Quantum free energy of a double well coupled to two oscillators at T = 1/2

With ħ and Boltzmann's constant 1, H = (p_x² + p_y² + p_z²)/2 + V on the whole of space, and V = −2x² + 2(−(1/2)x + z)² + (1/2)(−(1/4)x + y)² + (1/4)x⁴. Bound F = −T ln Z, where Z = tr e^(−H/T).

Bounds are rounded outwards (lower ones down, upper ones up), and the gaps between them come from the printed numbers, unless stated otherwise.

Expanded, V = (1/4)x⁴ − (47/32)x² − (1/4)xy − 2xz + (1/2)y² + 2z².

Take a Gaussian state centred at (37/20, 19/40, 37/40) with covariances [1/5, 1/40, 1/20; 1/40, 13/20, 0; 1/20, 0, 11/40] in position and [26/19, −1/19, −4/19; −1/19, 13/19, 0; −4/19, 0, 20/19] in momentum. By Wick, ⟨x⁴⟩ ≈ 15.9405, ⟨x²⟩ ≈ 3.6225, ⟨xy⟩ ≈ 0.90375, ⟨xz⟩ ≈ 1.76125, ⟨y²⟩ ≈ 0.875625 and ⟨z²⟩ ≈ 1.130625, so ⟨H⟩ ≈ 1.55263 + 3.98513 − 5.32055 − 0.22594 − 3.52250 + 0.43781 + 2.26125 ≈ −0.8322. The covariances' product has eigenvalues (n + ½)² = 0.25675, 0.28397, 0.44349, and those Bose occupations give the entropy S = Σ[(n + 1)ln(n + 1) − n ln n] ≈ 0.6631. Any state has ⟨H⟩ − TS ≥ F (Gibbs–Bogoliubov), so F ≤ −1.1637.

Oscillator states |n,m,l⟩ of frequencies 17/6, 1 and 2 about (11/6, 1/2, 11/12) have ⟨H⟩ ≈ 0.0467128n² + 2.72441n + m + 2l − 1.03488, whose lowest values are −1.035, −0.035, 0.965, 0.965, 1.736, 1.965, 1.965. By Peierls's inequality their Boltzmann factors sum to at most Z, so all those with n, m, l ≤ 9 together give F ≤ −1.1187.

From below, V = (135/224)x² − (1/4)xy − 2xz + (1/2)y² + 2z² − 841/196 + P with P = (1/4)(x² − 29/7)² ≥ 0. Dropping P lowers every level, and leaves a harmonic well with floor −841/196, Hessian [135/112, −1/4, −2; −1/4, 1, 0; −2, 0, 4] and ω² = 0.10766, 1.05194, 5.04576. The floor plus Σ T ln(2 sinh(ω/2T)), about −4.2908 − 0.2017 + 0.4440 + 1.1175, gives F ≥ −2.9310.

Another split, picked for its gap in a larger basis, is V = (49/32)x² − (1/4)xy − 2xz + (1/2)y² + 2z² − 9 + P with P = (1/4)(x² − 6)². Now keep P, and let Π project on the harmonic well's states of few quanta. The levels of ΠHΠ bound F from above. Replacing P by the smaller PΠ(ΠPΠ)⁻¹ΠP (Bazley–Fox) bounds it from below, and changes only finitely many harmonic levels, so the rest sum exactly. Gaps are relative to the estimated mean energy above V's minimum, Δ ≈ 3.13.
quanta | states | F ≥ | F ≤ | gap/Δ | time
1 | 4 | −5.236 | 0.805 | 193% | <0.01 s
2 | 10 | −4.342 | −0.038 | 138% | 0.01 s
3 | 20 | −3.448 | −0.689 | 88% | 0.02 s
4 | 35 | −2.603 | −1.142 | 47% | 0.03 s
6 | 84 | −1.639 | −1.480 | 5.1% | 0.08 s
8 | 165 | −1.548 | −1.513 | 1.1% | 0.3 s
11 | 364 | −1.5372 | −1.5338 | 0.11% | 1 s
14 | 680 | −1.53637 | −1.53600 | 0.012% | 4 s
With 165 states the first levels lie in [−1.11, −1.08], [−1.11, −1.06], [−0.13, −0.07], [−0.12, −0.07], [0.56, 0.63], [0.62, 0.71], [0.85, 0.93]. With the first split, 84 states would leave an unrounded gap of 28% of Δ. That split's harmonic bound beats the first row's lower bound.

These are the bounds on F over a range of temperatures, with each simple method's parameters chosen anew.
T | harmonic: F ≥ | 680 states | Gaussian: F ≤ | Peierls: F ≤
1 | −4.262 | [−2.527, −2.524] | −1.771 | −1.693
1/2 | −2.931 | [−1.537, −1.536] | −1.163 | −1.118
1/4 | −2.524 | [−1.276, −1.274] | −1.079 | −1.043
1/8 | −2.397 | [−1.184, −1.183] | −1.076 | −1.038